18 spin-polarized electrons in a two-dimensional parabolic dot

N = 18 spin-polarized electrons have H = Σ½(pᵢ² + rᵢ²) + ΣV(rᵢⱼ) on ℝ², in oscillator units, with V = 10/r for each of 153 pair distances r. The ratio of the oscillator length to the effective Bohr radius is thus 10. E is the ground-state energy.

Bounds are rounded outwards (lower ones down, upper ones up), and the constants in the tangent and Onsager bounds in the safe direction. Gaps come from the printed numbers.

Filling shells gives 1 × 1 + 2 × 2 + 3 × 3 + 4 × 4 + 5 × 5 + 3 × 6 = 73 for V = 0, of which 72 is internal. Keeping fractions x of the internal kinetic energy and y of the trap leaves 72√(xy).

Tangent: convexity in r² gives 1/r ≥ 3/(2 × 5.75) − r²/(2 × 5.75³). Over 153 pairs that uses 18 × 10/5.75³ ≤ 0.94683 of the trap, so E ≥ 1 + 72√0.05317 + 2295/5.75, at least 416.73.

Pairs: give them 0.6 of the kinetic energy and 0.97 of the trap, as 1.2p²/18 + 0.97r²/36 + 10/r each. Its levels are certified to be at least 2.7051 in odd states. So E ≥ 1 + 72√(0.4 × 0.03) + 153 × 2.7051 ≥ 422.76. Giving them everything, as Hall and Post do, yields 422.69.

Onsager: centre a countercharge 18 on the centre of mass, ρ = 0, with surface density ∝ √(7.65² − ρ²). In the plane its potential is at least 13.5π(1 − ρ²/117.045)/7.65, and its self-energy is 97.2π/7.65. Spreading each electron on a sphere of radius 7.65/√54 costs at most √54/7.65. As field energy is positive, ΣV + 0.94732574 × ½Σρᵢ² ≥ 10 × (59.875059 − 17.290516) up to rounding, so E ≥ 1 + 72√0.05267426 + 425.845430, at least 443.37.

From above, average the C(6, 3) determinants of least quanta at internal frequency Ω. By relative quanta q, with 1/r in units of √(πΩ/2):
q | pairs | ⟨1/r⟩ | product
1 | 3357/64 | 1/2 | 26.227
3 | 807/16 | 3/8 | 18.914
5 | 1047/32 | 5/16 | 10.225
7 | 231/16 | 35/128 | 3.948
9 | 189/64 | 63/256 | 0.727
The sum is 60.041, so the energy is 1 + 36(Ω + 1/Ω) + 752.502√Ω, and Ω = 0.2 gives E ≤ 524.73.

Relative to the shift 524.73 − 73, the gaps are 24% for the tangent, 23% for pairs and 18% for Onsager, so 443.37 ≤ E ≤ 524.73.

For other N:
N | free | tangent point | tangent bound | radius | Onsager | Ω | upper
9 | 26 | 4.6 | 125.25 | 6.15 | 118.58 | 0.24 | 152.50
17 | 67 | 5.65 | 377.88 | 7.5 | 398.71 | 0.21 | 474.54
19 | 79 | 5.9 | 457.08 | 7.8 | 489.95 | 0.2 | 576.74
36 | 204 | 7.25 | 1352.19 | 9.6 | 1561.04 | 0.17 | 1749.30